Completing the square for a Morse-like well

(a) A particle on the line has H = −d²/dx² + V with V = 2e^(−4x) + (1/4)e^(−2x) − 4e^(−x) (ħ²/2m = 1). E₀ is its lowest energy. Bound E₀ from below by factorizing H, and from above by a trial state.
(b) As in (a), with V = 2e^(−4x) + (1/4)e^(−2x) − 6e^(−x).
(c) As in (a), with V = 2e^(−4x) + (1/4)e^(−2x) − 10e^(−x).

Bounds are rounded outwards (lower ones down, upper ones up). Gaps, and the percentages by which bounds miss, come from the rounded numbers as printed.

(a) Put y = e^(−x) > 0, so that y′ = −y and V = 2y⁴ + y²/4 − 4y.

For real W(x), integrating ‖ψ′ + Wψ‖² by parts gives H = A†A + U, with A = d/dx + W and U = V + W′ − W². As A†A ≥ 0, E₀ ≥ inf U, and a number lies under U if the difference can be written with no negative term.

With W = ay², U = (2 − a²)y⁴ + (1/4 − 2a)y² − 4y, and inf U is largest near a = −1.41. For W = −4y²/3,
  W′ = 8y²/3 and W² = 16y⁴/9
  U = 2y⁴/9 + 35y²/12 − 4y
  U + 11/8 = 2y⁴/9 + 35y²/12 − 4y + 11/8 = (32/11)(y − 11/16)² + 2y⁴/9 + y²/132 ≥ 0
so E₀ ≥ −11/8 = −1.375.

With W = by + a, U = 2y⁴ + (1/4 − b²)y² − (2ab + b + 4)y − a², and inf U is largest near a = 0.993 and b = −1.94. For W = 1 − 2y,
  W′ = 2y and W² = 4y² − 4y + 1
  U = 2y⁴ − 15y²/4 + 2y − 1
  U + 1 = 2y⁴ − 15y²/4 + 2y = 2y²(y − 3/4)² + 3y(y − 13/16)² + 5y/256 ≥ 0
so E₀ ≥ −1.

Upper bound. The mean energy of any trial state is at least E₀. Take ψ = φ = y e^(−5y/2), so that ψ′/φ = 5y/2 − 1. Averaging over the normalized φ², ⟨yⁿ⁺¹⟩/⟨yⁿ⟩ = (n + 2)/5, so ⟨y⟩ = 2/5, ⟨y²⟩ = 6/25 and ⟨y⁴⟩ = 24/125. Then
  kinetic = ⟨25y²/4 − 5y + 1⟩ = 3/2 − 2 + 1 = 1/2
  potential = ⟨2y⁴ + y²/4 − 4y⟩ = 48/125 + 3/50 − 8/5 = −289/250
and E₀ ≤ 1/2 − 289/250 = −82/125 = −0.656.

So −1.000 ≤ E₀ ≤ −0.656, a gap of 51% of the binding energy. Numerically (uncertified) E₀ ≈ −0.6791. On the same scale the lower bounds −1.375 and −1.000 miss it by 102% and 47%, and the upper by 3.4%. In the numerical state, and for the last W, ⟨A†A⟩ makes up 21% of E₀ + 1 and ⟨U + 1⟩ the other 79%.

(b) Put y = e^(−x) > 0, so that y′ = −y and V = 2y⁴ + y²/4 − 6y.

With W = ay², U = (2 − a²)y⁴ + (1/4 − 2a)y² − 6y, and inf U is largest near a = −1.28. For W = −y²,
  W′ = 2y² and W² = y⁴
  U = y⁴ + 9y²/4 − 6y
  U + 3 = y⁴ + 9y²/4 − 6y + 3 = (y − 5/6)²(y² + 5y/3 + 108/25) + y²/75 + 23y/540 ≥ 0
so E₀ ≥ −3.

With W = by + a, U = 2y⁴ + (1/4 − b²)y² − (2ab + b + 6)y − a², and inf U is largest near a = 1.47 and b = −2.23. For W = 17/12 − 25y/12,
  W′ = 25y/12 and W² = 625y²/144 − 425y/72 + 289/144
  U = 2y⁴ − 589y²/144 + 143y/72 − 289/144
  U + 9/4 = 2y⁴ − 589y²/144 + 143y/72 + 35/144 = (y − 7/8)²(2y² + 7y/2 + 1/288) + (1/2)(y − 11/16)² + 25/6144 ≥ 0
so E₀ ≥ −9/4 = −2.25.

With W = ky² + by + a, U = (2 − k²)y⁴ − 2bky³ + (−2ak − b² − 2k + 1/4)y² − (2ab + b + 6)y − a², and inf U is largest near a = 1.23, b = −1.38 and k = −1.03. For W = −y² − 17y/12 + 5/4,
  W′ = 2y² + 17y/12 and W² = y⁴ + 17y³/6 − 71y²/144 − 85y/24 + 25/16
  U = y⁴ − 17y³/6 + 395y²/144 − 25y/24 − 25/16
  U + 17/10 = y⁴ − 17y³/6 + 395y²/144 − 25y/24 + 11/80 = (y − 1/3)²[(y − 13/12)² + 1/192] + (5/576)(y − 13/15)² ≥ 0
so E₀ ≥ −17/10 = −1.7.

Upper bound. Take ψ = φ = y² e^(−10y/3), so that ψ′/φ = 10y/3 − 2. Averaging over the normalized φ², ⟨yⁿ⁺¹⟩/⟨yⁿ⟩ = 3(n + 4)/20, so ⟨y⟩ = 3/5, ⟨y²⟩ = 9/20 and ⟨y⁴⟩ = 1701/4000. Then
  kinetic = ⟨100y²/9 − 40y/3 + 4⟩ = 5 − 8 + 4 = 1
  potential = ⟨2y⁴ + y²/4 − 6y⟩ = 1701/2000 + 9/80 − 18/5 = −2637/1000
and E₀ ≤ 1 − 2637/1000 = −1637/1000 = −1.637.

So −1.700 ≤ E₀ ≤ −1.637, a gap of 3.8% of the binding energy. Numerically (uncertified) E₀ ≈ −1.6761. On the same scale the lower bounds −3.000, −2.250 and −1.700 miss it by 79%, 34% and 1.4%, and the upper by 2.3%. In the numerical state, and for the last W, ⟨A†A⟩ makes up 2% of E₀ + 17/10 and ⟨U + 17/10⟩ the other 98%.

(c) Put y = e^(−x) > 0, so that y′ = −y and V = 2y⁴ + y²/4 − 10y.

With W = ay², U = (2 − a²)y⁴ + (1/4 − 2a)y² − 10y, and inf U is largest near a = −0.894. For W = −y²,
  W′ = 2y² and W² = y⁴
  U = y⁴ + 9y²/4 − 10y
  U + 41/6 = y⁴ + 9y²/4 − 10y + 41/6 = (y² − 7/6)² + (55/12)(y − 12/11)² + 7/396 ≥ 0
so E₀ ≥ −41/6 > −6.834.

With W = by² + a, U = (2 − b²)y⁴ + (−2ab − 2b + 1/4)y² − 10y − a², and inf U is largest near a = 1.01 and b = −1.41. For W = 1 − 4y²/3,
  W′ = 8y²/3 and W² = 16y⁴/9 − 8y²/3 + 1
  U = 2y⁴/9 + 67y²/12 − 10y − 1
  U + 43/8 = 2y⁴/9 + 67y²/12 − 10y + 35/8 = (y − 3/4)²(2y²/9 + y/3 + 373/264) + (50/11)(y − 71/80)² ≥ 0
so E₀ ≥ −43/8 = −5.375.

Upper bound. Take ψ = φ = y^(8/3) e^(−10y/3), so that ψ′/φ = 10y/3 − 8/3. Averaging over the normalized φ², ⟨yⁿ⁺¹⟩/⟨yⁿ⟩ = (3n + 16)/20, so ⟨y⟩ = 4/5, ⟨y²⟩ = 19/25 and ⟨y⁴⟩ = 209/200. Then
  kinetic = ⟨100y²/9 − 160y/9 + 64/9⟩ = 76/9 − 128/9 + 64/9 = 4/3
  potential = ⟨2y⁴ + y²/4 − 10y⟩ = 209/100 + 19/100 − 8 = −143/25
and E₀ ≤ 4/3 − 143/25 = −329/75 < −4.386.

So −5.375 ≤ E₀ ≤ −4.386, a gap of 29% of the zero-point energy (3.36). Numerically (uncertified) E₀ ≈ −4.4382. On the same scale the lower bounds −6.834 and −5.375 miss it by 71% and 28%, and the upper by 1.6%. In the numerical state, and for the last W, ⟨A†A⟩ makes up 15% of E₀ + 43/8 and ⟨U + 43/8⟩ the other 85%.